Temple and Schur bounds for Fe₄ as a sulfide-bridged cubane

All 4 sites are Fe³⁺ (s = 5/2). H = Σ J Sᵢ·Sⱼ over 6 bonds (model values, cm⁻¹):
J = 280 on 1–3
J = 250 on 1–4, 2–3, 2–4
J = 220 on 3–4
J = 200 on 1–2
Bound E(S), the lowest energy of total spin S, and find the ground state's spin.

Bounds are rounded outwards (lower ones down, upper ones up), and the squared elements w and the terms of Schur's sum are rounded up. Errors and differences come from the printed numbers.

With S(…) summing spins, H is H₀ = 200 S₁·S₂ + 220 S₃·S₄ + 250 S(1,2)·S(3,4) plus V = 30 S₁·S₃. If S(1,2) and S(3,4) have spins a and b, H₀ has Kambe's levels ε = −25 a(a+1) − 15 b(b+1) + 125 S(S+1) − 3675. Also 30 S₁·S₃ ≥ −30×(5/2)×(5/2 + 1) = −262.5.

By Weyl, a sector's nth level is at least its nth ε − 262.5; ρ is this bound for n = 2. Its first Kambe state has ⟨H⟩ = η ≥ E, where each bond of V adds J × projection factors × the dot product of the groups it joins. V's squared elements w to other states follow from 6j symbols, and only nonzero ones are listed. Temple gives E ≥ η − Σw/(ρ − η) if η < ρ. The Schur complement gives E ≥ L if L < ρ and Σ w/(ε − 262.5 − L) ≤ η − L.

S = 0, 6 multiplets: (a, b) = (5, 5) at ε = −4875, (4, 4) at −4475, (3, 3) at −4155, (2, 2) at −3915, …
  η = −4875 + 30×(1/2)×(1/2)×(−30) = −5100, and ρ = −4737.5.
  To (4, 4) at −4475: w = 30²×275/144 < 1719
  Temple: E ≥ −5100 − 1719/362.5 ≥ −5104.75.
  Schur: L = −5104.69 works, as 1719/367.19 ≤ 4.682 ≤ 4.69.

S = 1, 15 multiplets: (a, b) = (5, 5) at ε = −4625, (5, 4) at −4475, (4, 5) at −4375, (4, 4) at −4225, …
  η = −4625 + 30×(1/2)×(1/2)×(−29) = −4842.5, and ρ = −4737.5.
  To (5, 4) at −4475: w = 30²×3/8 = 337.5
  To (4, 5) at −4375: w = 30²×3/8 = 337.5
  To (4, 4) at −4225: w = 30²×11/6 = 1650
  Temple: E ≥ −4842.5 − 2325/105 ≥ −4864.65.
  Schur: L = −4851.57 works, as 337.5/114.07 + 337.5/214.07 + 1650/364.07 ≤ 2.959 + 1.577 + 4.533 = 9.069 ≤ 9.07.

Diagonalization certifies −5103.6421 ≤ E(0) ≤ −5103.6420. Errors from that upper end, relative to η − E ≈ −5100 + 5103.642 = 3.642, with Schur and Ritz keeping the lowest Kambe states exactly:
  Weyl: ≥ −5137.5 (930%)
  Temple: ≥ −5104.75 (30%)
  1 state: ≥ −5104.69 (29%), ≤ −5100 (100%)
  2 states: ≥ −5103.655 (0.36%), ≤ −5103.591 (1.4%)
  3 states: ≥ −5103.6423 (<0.01%), ≤ −5103.6415 (0.014%)
Second-order perturbation theory, −5100 − 1719/400 ≈ −5104.30, is too low by 18% of η − E.

For other spins Weyl gives E(2) ≥ −4387.5 from (5, 5), E(3) ≥ −3637.5 from (5, 5), E(4) ≥ −2637.5 from (5, 5), and no less for the rest. So S = 0 is lowest, by between −4851.57 + 5103.642 = 252.072 and −4842.5 + 5103.6421 = 261.1421 cm⁻¹.